Bose–Hubbard model on the stacked honeycomb lattice at filling 1

Each site of the infinite stacked honeycomb lattice (honeycomb layers directly above one another) holds any number of bosons, n = b†b. A site has 3 in-plane bonds and 2 interlayer bonds.
H = −Σ_in-plane K_ij − Σ_interlayer K_ij + Σ u_i, with K_ij = b_i†b_j + h.c. and u = 2n(n − 1).
Bound e, the lowest energy per site at mean density ⟨n⟩ = 1.

Bounds and percentage ranges are rounded outwards (lower ends down, upper ends up). Gaps and other percentages come from the printed numbers.

Anderson's bound writes H as a sum of overlapping cluster Hamiltonians h, each at least its lowest level. A chemical potential handles the density: replacing u by v = u + 1.3n shifts e by 1.3. Each h conserves N = Σ n, so small N can be diagonalized (levels at or near the minimum are rounded down, to certified floors). For the tail of large N, h is bounded by a sum of one-site floors, since ±K_ij ≤ n_i + n_j.
An in-plane bond has h = −K₁₂ + 0.2(v₁ + v₂). On |1, 1⟩, |2, 0⟩ (symmetrized) it is [0.52, −2; −2, 1.32]. For N = 0…4 the lowest levels are 0, −0.74, −1.1197, −1.118, −0.73. For whole n the floor is 0.4n² − 1.14n ≥ n − 2.82 on each end, so h ≥ N − 5.64, which is at least −0.64 from N = 5 on.
An interlayer bond has the same h as an in-plane bond.
So e ≥ −1.3 + 3/2 × (−1.1197) − 1.1197 ≥ −4.100.

For the star of bonds around a site, let h be 0.57u + 0.83n at the centre, plus the mean of 0.26u + 0.71n − 1.5K over its 3 in-plane neighbours, plus the mean of 0.17u + 0.47n − K over its 2 interlayer neighbours. For N = 0…9 the lowest levels are 0, −0.624, −1.034, −1.319, −1.506, −1.608, −1.6295, −1.575, −1.446, −1.244, and none is below −0.970 from there to N = 13. For whole n the floor is 1.14n² − 2.81n ≥ 0.42n − 2.09 on the centre, (13/75)n² − (131/300)n ≥ 0.42n − 1.02 on each of 3 tips and 0.17n² − 0.435n ≥ 0.42n − 1.035 on each of 2 tips, so h ≥ 0.42N − 7.22, which is at least −1.34 from N = 14 on. The stars add up to H with u replaced by u + 2.01n, so e ≥ −2.01 − 1.6295 ≥ −3.640.

Trial states bound e from above. The best Gutzwiller product of one-site states that was found has probabilities P(0), P(1), … ≈ 0.278, 0.482, 0.204, 0.033, 0.003, <0.001, … with |⟨b⟩| = 0.97. From its unrounded amplitudes, on-site energy 1.2753 and hopping −4.7162 give e ≤ −3.440. Products of clusters of 2 sites, holding 1/3 of the in-plane bonds, give −3.448. Those of 4 sites, holding 1/3 of the in-plane bonds and 1/2 of the interlayer bonds, give −3.456.

In the table, a cluster's bonds first have equal weights within a class, each with its share of its ends. Then each u, n and bond gets its own weight. The chemical potential is optimized for every entry. Sectors up to the listed N are certified one by one, on symmetric states, which hold the lowest level by Perron–Frobenius. Gaps from the reweighted bounds to −3.456 are relative to T = 4.71, the size of the hopping energy in the cluster product.
clusters | sites | N ≤ | states in the largest sector | e ≥ (equal) | e ≥ (reweighted) | gap | seconds
bonds | 2, 2 | 24 | 13 | −4.100 | −4.100 | 14% | 0.2
4-rings | 4 | 10 | 76 | −3.766 | −3.766 | 6.6% | 0.06
stars | 6 | 15 | 2130 | −3.643 | −3.640 | 3.9% | 0.7
two 4-rings on one bond | 6, 6 | 15 | 3936 | −3.674 | −3.658 | 4.3% | 1

Once averaged over the lattice's symmetries, a state has the same ⟨n⟩, ⟨u⟩ and ⟨K⟩ throughout each class, and reweighting exploits that. The optimum of the equally weighted stars has these uncertified averages:
part | averages | its best share of the class's u or K
α: 1 site of degree 5 | ⟨n⟩ = 1.00, ⟨u⟩ = 1.181 | 0.57
β: 3 sites of degree 1 | ⟨n⟩ = 1.00, ⟨u⟩ = 1.090 | 0.26
γ: 2 sites of degree 1 | ⟨n⟩ = 1.00, ⟨u⟩ = 1.090 | 0.17
3 in-plane bonds α–β | ⟨K⟩ = 1.91 | 1.00
2 interlayer bonds α–γ | ⟨K⟩ = 1.91 | 1.00
After reweighting, ⟨u⟩ = 1.140 on sites, ⟨K⟩ = 1.91 on in-plane bonds and ⟨K⟩ = 1.91 on interlayer bonds. Leaving the weights of n or of u unoptimized gives −3.640 or −3.643. With all weights free, also making equivalent sites agree on every P(n) up to n = 4 adds nothing visible. At the reweighted optimum (−3.640) the 6-site cluster has N = 6, and P(n) ≈ 0.257, 0.512, 0.206, 0.024, 0.001, <0.001, … on a site of degree 5, against 0.275, 0.486, 0.205, 0.032, 0.002, <0.001, … in the cluster product. Thus −3.640 ≤ e ≤ −3.456, and the Gutzwiller bound is too high by 0.33% to 4.3% of T.

With the hopping scaled by s, using reweighted stars:
s | e ≥ | Gutzwiller e ≤ | its largest |⟨b⟩|
1/4 | −0.339 | −0.216 | 0.78
1/2 | −1.324 | −1.168 | 0.92
3/4 | −2.459 | −2.277 | 0.96
5/4 | −4.844 | −4.630 | 0.98
3/2 | −6.060 | −5.836 | 0.98
2 | −8.514 | −8.273 | 0.99
As e is concave in s, the true hopping energy at s = 1 is at least (−8.514 + 3.456)/1 = −5.058 and at most (−3.456 + 1.324)/0.5 = −4.264.